An expectation value from energy bounds for a particle on the 3-sphere

(a) A particle on the unit 3-sphere has H = −∇² + V with V = 16 cos²θ − cos⁴θ (ħ²/2m = 1), where θ is the angle from a pole. E₀ is its lowest energy. Enclose ⟨cos²θ⟩₀, the average in the eigenstate of energy E₀.
(b) As in (a), with V = 16 cos²θ − 6 cos⁴θ.

Bounds are rounded outwards (lower ones down, upper ones up). Gaps and percentages come from the rounded numbers as printed.

(a) The ground state has no node, so work among functions of θ alone. Here ∇²ψ = ψ″ + 2ψ′ cot θ, with weight sin²θ. With c = cos θ ∈ [−1, 1], V = 16c² − c⁴.

If H + λO ≥ e, then E₀ + λ⟨O⟩₀ ≥ e. With an upper bound on E₀, each sign of λ bounds ⟨O⟩₀ from one side. Here O = c². Take ψ = 1 − 32c²/25 + 12c⁴/25, so that ψ′ = (64c/25 − 48c³/25) sin θ. Averaging over the normalized measure, ⟨cⁿ⁺²⟩/⟨cⁿ⟩ = (n + 1)/(n + 4) and odd moments vanish, so ⟨c²⟩ = 1/4, ⟨c⁴⟩ = 1/8, ⟨c⁶⟩ = 5/64, ⟨c⁸⟩ = 7/128, ⟨c¹⁰⟩ = 21/512 and ⟨c¹²⟩ = 33/1024. Then
  norm = ⟨144c⁸/625 − 768c⁶/625 + 1624c⁴/625 − 64c²/25 + 1⟩ = 63/5000 − 12/125 + 203/625 − 16/25 + 1 = 3007/5000
  kinetic = ⟨−2304c⁸/625 + 8448c⁶/625 − 2048c⁴/125 + 4096c²/625⟩ = −126/625 + 132/125 − 256/125 + 1024/625 = 278/625
  potential = ⟨−144c¹²/625 + 3072c¹⁰/625 − 13912c⁸/625 + 27584c⁶/625 − 1049c⁴/25 + 16c²⟩ = −297/40000 + 126/625 − 12173/10000 + 431/125 − 1049/200 + 4 = 9439/8000
and E₀ ≤ (278/625 + 9439/8000)/(3007/5000) = 64987/24056 < 2.7015. That decimal is used below.

For real W(θ), integrating ‖ψ′ + Wψ‖² by parts gives H = A†A + U, with A = d/dθ + W and U = V + div W − W², where div W = W′ + 2W cot θ. As A†A ≥ 0, H ≥ inf U, and a number lies under U if the difference can be written with no negative term.

With λ = 3, V becomes 19c² − c⁴. For W = (−9c³/10 − 91c/30) sin θ,
  div W = −27c⁴/5 − 283c²/30 + 91/30 and W² = −81c⁸/100 − 93c⁶/20 − 3367c⁴/900 + 8281c²/900
  U = 81c⁸/100 + 93c⁶/20 − 2393c⁴/900 + 329c²/900 + 91/30
  U − 91/30 = c²(c² − 1/3)²(81c²/100 + 659/2100) + (512/105)c²(c² − 25/96)² ≥ 0
so H + 3O ≥ 91/30 > 3.033. Hence ⟨O⟩₀ ≥ (91/30 − 2.7015)/3 = 1991/18000 > 0.110.

With λ = −3, V becomes 13c² − c⁴. For W = −(9c/4) sin θ,
  div W = 9/4 − 9c² and W² = 81c²/16 − 81c⁴/16
  U = 65c⁴/16 − 17c²/16 + 9/4
  U − 87/40 = 65c⁴/16 − 17c²/16 + 3/40 = (65/16)(c² − 17/130)² + 23/4160 ≥ 0
so H − 3O ≥ 87/40 = 2.175. Hence ⟨O⟩₀ ≤ (87/40 − 2.7015)/(−3) = 351/2000 < 0.176.

So 0.110 ≤ ⟨cos²θ⟩₀ ≤ 0.176, a gap of 42% of the observable's standard deviation (0.158). Numerically (uncertified) ⟨cos²θ⟩₀ ≈ 0.1258. On the same scale the lower bound misses it by 10%, and the upper by 32%.

(b) With c = cos θ ∈ [−1, 1], V = 16c² − 6c⁴.

Take ψ = 1 − 7c²/6 + c⁴/2, so that ψ′ = (7c/3 − 2c³) sin θ. Averaging over the normalized measure, ⟨cⁿ⁺²⟩/⟨cⁿ⟩ = (n + 1)/(n + 4) and odd moments vanish, so ⟨c²⟩ = 1/4, ⟨c⁴⟩ = 1/8, ⟨c⁶⟩ = 5/64, ⟨c⁸⟩ = 7/128, ⟨c¹⁰⟩ = 21/512 and ⟨c¹²⟩ = 33/1024. Then
  norm = ⟨c⁸/4 − 7c⁶/6 + 85c⁴/36 − 7c²/3 + 1⟩ = 7/512 − 35/384 + 85/288 − 7/12 + 1 = 2923/4608
  kinetic = ⟨−4c⁸ + 40c⁶/3 − 133c⁴/9 + 49c²/9⟩ = −7/32 + 25/24 − 133/72 + 49/36 = 97/288
  potential = ⟨−3c¹²/2 + 11c¹⁰ − 197c⁸/6 + 466c⁶/9 − 130c⁴/3 + 16c²⟩ = −99/2048 + 231/512 − 1379/768 + 1165/288 − 65/12 + 4 = 22777/18432
and E₀ ≤ (97/288 + 22777/18432)/(2923/4608) = 28985/11692 < 2.4791. That decimal is used below.

With λ = 1, V becomes 17c² − 6c⁴. For W = −(13c/5) sin θ,
  div W = 13/5 − 52c²/5 and W² = 169c²/25 − 169c⁴/25
  U = 19c⁴/25 − 4c²/25 + 13/5
  U − 1231/475 = 19c⁴/25 − 4c²/25 + 4/475 = (19/25)(c² − 2/19)² ≥ 0
so H + O ≥ 1231/475 > 2.591. Hence ⟨O⟩₀ ≥ (1231/475 − 2.4791) > 0.112.

With λ = −1, V becomes 15c² − 6c⁴. For W = −(9c/4) sin θ,
  div W = 9/4 − 9c² and W² = 81c²/16 − 81c⁴/16
  U = −15c⁴/16 + 15c²/16 + 9/4
  U − 9/4 = 15c²/16 − 15c⁴/16 = (15/16)c²(1 − c²) ≥ 0
so H − O ≥ 9/4 = 2.25. Hence ⟨O⟩₀ ≤ (9/4 − 2.4791)/(−1) = 2291/10000 < 0.230.

So 0.112 ≤ ⟨cos²θ⟩₀ ≤ 0.230, a gap of 68% of the observable's standard deviation (0.173). Numerically (uncertified) ⟨cos²θ⟩₀ ≈ 0.1387. On the same scale the lower bound misses it by 15%, and the upper by 53%.